Weighted clusters for a compass–Γ-type model on the square-kagome lattice, K = (1, 1, 1), Γ = 0.5

Spins 1/2 with Pauli matrices σ = (X, Y, Z) sit on the infinite square-kagome lattice (corner-sharing triangles around squares and octagons). Its 2D cell has six sites (A1, A2, B1, B2, C1, C2), and B2(0,1) is B2 shifted by (0,1) cells. Each cell's twelve bonds form three symmetry classes:
class 1, K₁ = 1: x-bonds A1–B1, A2–B1; y-bonds A1–B2(0,1), A2–B2(1,0) (making chains)
class 2, K₂ = 1: x-bonds A1–C1, A2–C2; y-bonds A1–C2(0,1), A2–C1(1,0) (making chains)
class 3, K₃ = 1: x-bonds B2–C1, B2–C2; y-bonds B1–C1, B1–C2 (making squares)
H = Σ K σᵞᵢσᵞⱼ + Γ Σ (σᵅᵢσᵝⱼ + σᵝᵢσᵅⱼ) counts each bond once, with Γ = 0.5. Here γ is the bond's own axis, and α and β are the other two. Bound the ground-state energy per site, e.

Bounds are rounded outwards (lower ones down, upper ones up). Unless stated otherwise, gaps and percentages come from the printed numbers.

Let k₁, k₂, k₃ be the means of ⟨σᵞσᵞ⟩ over each class and g₁, g₂, g₃ those of ⟨σᵅσᵝ + σᵝσᵅ⟩ over each class. Then e = (2/3)k₁ + (2/3)k₂ + (2/3)k₃ + (1/3)g₁ + (1/3)g₂ + (1/3)g₃. A symmetry that permutes the bonds' axes permutes X, Y and Z with them, by a rotation that includes time reversal if the permutation is odd. One bond is diagonal in Bell states, with levels −1, −1, 0, 2. Term by term, e ≥ −2 × 1 = −2.0000.

Any state bounds e from above. These repeat a unit along the given cell vectors, perhaps with commuting or disjoint gates on top, so that interval arithmetic can evaluate them on the infinite lattice.
optimized unit | repeated by | e ≤
twelve unentangled spins | (1,1) (1,−1) | −1.2873
twelve spins with 24 commuting gates exp(−iθSᶻSᶻ), one a bond, in local axes | (1,1) (1,−1) | −1.3210
one 12-site cluster | (1,1) (1,−1) | −1.3189
two 12-site clusters joined by six 4-site gates | (2,−2) (1,1) | −1.3287

For Anderson's cluster bound, spread one cell's total couplings, 4 for k₁, 4 for k₂, 4 for k₃, 2 for g₁, 2 for g₂ and 2 for g₃, over the matching terms in a cluster, to make an operator W. Averaged over its symmetry copies, ⟨W⟩ = 6e in the ground state, so e ≥ λ/6 for its lowest eigenvalue λ. The weights can be tuned, and other terms added with weights that cancel over equivalent places, since neither changes that average. These are five of 37 clusters tried with tuned weights, each the best trade-off of bound and simplicity in its size range, except IV, picked as a weaker contrast:
I, C1 with its four neighbours: C1, B1, B2, A1, A2(−1,0)
II, a triangle with four of its six neighbours: A1, B1, C1, B2, C2, A2(−1,0), B2(0,1)
III, C1 with its four neighbours and three further sites: C1, B1, B2, C2, A1, A2(−1,0), B1(−1,0), B2(0,1)
IV, a class-3 square with its four neighbours: B1, C1, B2, C2, A1, A2, A1(0,−1), A2(−1,0)
V, B1 with its four neighbours and six further sites: B1, C1, C2, A1, A2, C1(1,0), C2(0,1), B2(1,0), B2(0,1), A1(0,−1), A2(−1,0)

The table has certified lower bounds on e, with the number of free weights in brackets. The gap is from a row's best bound to the best trial state's energy, relative to that energy's magnitude, 1.3287.
cluster | sites | bonds by class | equal weights | tuned weights | added pair terms | added four-site terms | gap | seconds
I | 5 | 2+2+2 | −1.4394 | none free | none free | none free | 8.3% | <0.1
II | 7 | 3+2+4 | −1.4167 | −1.3908 (12) | −1.3679 (92) | not run | 3.0% | 6
III | 8 | 4+2+4 | −1.4155 | −1.3873 (4) | −1.3669 (24) | not run | 2.9% | 1
IV | 8 | 4+4+4 | −1.4158 | none free | none free | not run | 6.6% | <0.1
V | 11 | 4+6+4 | −1.4260 | −1.3848 (8) | not run | not run | 4.2% | 6
On III, tuned weights close 32% of the gap from −1.4155 and added pair terms 24%. The 7 sites of II beat the 8 of IV by 0.0479.

Number the sites of III from 1 to 8. Each row's terms share its weight evenly.
for | terms | equal weight | mean in a ground state of that W | tuned weight
k₁ | 2–5, 3–6 | 2 | −0.564 | 2.9
k₁ | 5–8, 6–7 | 2 | −0.617 | 1.1
k₂ | 1–5, 1–6 | 4 | −0.589 | 4
k₃ | 1–2, 1–3 | 2 | −0.489 | 3
k₃ | 2–4, 3–4 | 2 | −0.551 | 1
g₁ | 2–5, 3–6 | 1 | −0.132 | 1.8
g₁ | 5–8, 6–7 | 1 | −0.360 | 0.2
g₂ | 1–5, 1–6 | 2 | −0.240 | 2
g₃ | 1–2, 1–3 | 1 | −0.366 | 1.7
g₃ | 2–4, 3–4 | 1 | −0.356 | 0.3
Equal weights let g₁ be −0.360 on 5–8 but −0.132 on the equivalent 2–5. Tuning gives these two terms the weights 0.10 and 0.90, and both means become −0.200 in a mixture of the tuned W's lowest states. With these rounded weights, interval Cholesky factorization proves W ≥ −8.3240, so e ≥ −1.3874. The table's −1.3873 comes from a separate certificate, with the weights tuned to seven decimals.

That optimum still tells apart operators that the lattice makes equivalent. Added terms equalize the sets (a), (b) and (c) in turn, each the best of up to four tried, using three of the 20 further free weights.
set | added terms | mean just before its turn | weight
(a) | X₂Y₅, Y₃X₆ | 0.259 | −0.2
(a) | X₅Y₈, Y₆X₇ | 0.553 | 0.2
(b) | Z₂X₅, Z₃Y₆ | 0.263 | 0.2
(b) | X₆Z₇, Y₅Z₈ | 0.162 | −0.2
(c) | X₂X₈, Y₃Y₇ | −0.013 | −0.1
(c) | X₃X₇, Y₂Y₈ | 0.296 | 0.1
The ten earlier weights are now 3, 1, 4, 3.1, 0.9, 2, 0, 2, 1.7, 0.3. With this rounding, W ≥ −8.2447, so e ≥ −1.3742, a gain of 0.0132. With unrounded weights, the three steps bring 79%, 11% and 10% of the gain. The table's −1.3669 comes from a separate certificate, with all 24 free weights tuned to seven decimals.

The best lower bound is the table's entry for III with added pair terms, whose certificate isn't printed. So −1.3669 ≤ e ≤ −1.3287, which is 0.0414 to 0.0796 below the unentangled state's −1.2873. Diagonalizing 12 sites with periods (1,1) (1,−1) gives an uncertified −1.3333.
uncertified mean | optimum of cluster III | best trial state | difference × coefficient in e
k₁ | −0.6166 | −0.5620 | 0.0364
k₂ | −0.5257 | −0.4619 | 0.0425
k₃ | −0.4529 | −0.3511 | 0.0679
g₁ | −0.2250 | −0.3008 | −0.0253
g₂ | −0.2879 | −0.3539 | −0.0220
g₃ | −0.3970 | −0.5817 | −0.0616
The last column adds up to 0.0379, which differs from cluster III's gap of 0.0382 owing to rounding.

Retuning cluster III, without added terms, at other values of Γ gives these bounds, beside some of its uncertified means:
Γ | e ≥ | g₁ | g₂ | g₃
−0.1 | −1.2528 | 0.05 | 0.05 | 0.06
0.1 | −1.2528 | −0.05 | −0.05 | −0.06
0.3 | −1.2955 | −0.13 | −0.14 | −0.22
0.7 | −1.5410 | −0.28 | −0.45 | −0.67
0.9 | −1.7533 | −0.35 | −0.59 | −0.84
1.3 | −2.3227 | −0.54 | −0.83 | −0.97
Used as a trial state at another Γ, the original ground state has energy e + ((2/3)g₁ + (2/3)g₂ + (2/3)g₃)(Γ − 0.5), which can't be below that row's bound. Since e ≤ −1.3287, Γ = 0.7 gives (2/3)g₁ + (2/3)g₂ + (2/3)g₃ ≥ (−1.5410 + 1.3287)/0.2 ≥ −1.062 and Γ = 0.1 gives (2/3)g₁ + (2/3)g₂ + (2/3)g₃ ≤ (−1.2528 + 1.3287)/(−0.4) ≤ −0.189.